Lower bounds from spin-reflection positivity for a seven-site cluster with 11 bonds in the attractive Hubbard model

The seven sites have one orbital each, and the 11 bonds are 1–2–3–4–5, 6–7, 1–5, 2–4, 2–5, 3–5, 4–6 and 4–7. The Hamiltonian is H = −t Σ hᵢⱼ + U Σ nᵢ↑nᵢ↓, where hᵢⱼ = Σσ (c†ᵢσ cⱼσ + h.c.) hops along a bond. Here t = 1 and U = −2, so energies are in units of t.

E(N) is the lowest energy of this finite lattice model with N electrons. We certify E(8) and its even neighbours.

Bounds are rounded outwards (lower ones down, upper ones up), unless marked ≈. Differences and percentages come from the printed numbers, and errors marked < are rounded up.

Every multiplet of 8 electrons has a state with four of each spin. Its amplitudes form a 35×35 matrix W, indexed by the up and down occupations a and b. H acts as L(W) = TW + WT + D∘W, where T is the one-body operator for four spinless fermions, ∘ multiplies entries and D(a, b) = −2a·b. So D is minus a Gram matrix.

Replacing a Hermitian W by |W| can't raise that term and changes no other, so some lowest state has W₀ ⪰ 0 (Lieb). If W ≻ 0 and L(W) ⪰ eW, then E(8) tr(W₀W) = tr(W₀L(W)) ≥ e tr(W₀W). This matrix form of Barta's bound needs only 35×35 factorizations for 1,225 amplitudes. The one-electron levels are −3.505, −1.557, −0.146, 1 (twice), 1.356 and 1.852. W = 1 has L(W) = 2T − 8, so the lowest four give e ≈ 2×(−4.208) − 8 = −16.416. The best determinant found gives −14.07590 and a converged Lanczos vector −14.25581. Errors below are measured from the latter, as shares of the correlation energy between the two, 0.17991.

The matrix exp(−βT) is a number-projected BCS state, and multiplying its entries by exp(−gD), a Gutzwiller factor, keeps it positive. With tr W² = 1 and δ = 10⁻⁷ added to the diagonal, the largest e and the Rayleigh quotient bracket E(8) (a dash is below −100):

β | g = 0 | g = 0.05 | g = 0.1 | g = 0.2 | g = 0.3
0.3 | [−14.94, −12.7] | [−15.02, −12.4] | [−15.10, −12.2] | [−15.3, −11.7] | [−15.5, −11.2]
0.5 | [−16.2, −13.52] | [−14.66, −13.41] | [−14.73, −13.26] | [−14.90, −12.8] | [−15.07, −12.3]
0.7 | [−44, −13.75] | [−15.9, −13.75] | [−14.56, −13.69] | [−14.70, −13.39] | [−14.88, −12.9]
1.5 | [–, −13.80] | [−35, −13.94] | [−17.9, −14.01] | [−14.46, −13.96] | [−14.62, −13.68]
3 | [–, −13.70] | [−48, −13.87] | [−25, −13.98] | [−23.1, −14.02] | [−21.9, −13.82]
10 | [–, −13.64] | [−82, −13.81] | [–, −13.93] | [–, −13.99] | [–, −13.83]

The best lower bound here, at β = 1.5 and g = 0.2, errs by 113%, and the best upper bound, at β = 3 and g = 0.2, by 131%. The latter state's own lower bound is worse than that of W = 1. Lanczos vectors grown from W = 1 needn't be positive, so δ is tuned for their lower bounds.

steps | least eigenvalue of W | δ | E(8) ≥ | error | E(8) ≤ | error
4 | −0.03 | 0.1 | −14.74 | 269% | −13.652 | 336%
8 | −0.007 | 0.1 | −14.55 | 164% | −14.101 | 86%
12 | −0.01 | 0.03 | −15.48 | 680% | −14.223 | 18%
16 | −0.002 | 0.01 | −15.11 | 475% | −14.2523 | 2.0%
24 | 4×10⁻⁵ | 3×10⁻⁴ | −14.284 | 16% | −14.25581 | <0.006%

After 58 Lanczos steps, W's eigenvalues begin 0.974, 0.143, 0.116, 0.073 and 0.064. With δ = 10⁻⁷ it proves −14.25583 ≤ E(8) ≤ −14.25581, in 0.01 s. Other sectors go the same way.

N | size of W | free electrons | E(N) ≥ | E(N) ≤ | E(N) − E(N − 2)
2 | 7 | −7.010 | −7.4858 | −7.4857 | –
4 | 21 | −10.124 | −11.6035 | −11.6034 | [−4.1178, −4.1176]
6 | 35 | −10.416 | −13.6613 | −13.6612 | [−2.0579, −2.0577]
8 | 35 | −8.416 | −14.2559 | −14.2558 | [−0.5947, −0.5945]
10 | 21 | −6.416 | −14.5022 | −14.5021 | [−0.2464, −0.2462]
12 | 7 | −3.704 | −14.5199 | −14.5198 | [−0.0178, −0.0176]

So at N = 8 the next pair costs 0.3481 to 0.3485 more than the last, against 0.000 for free electrons.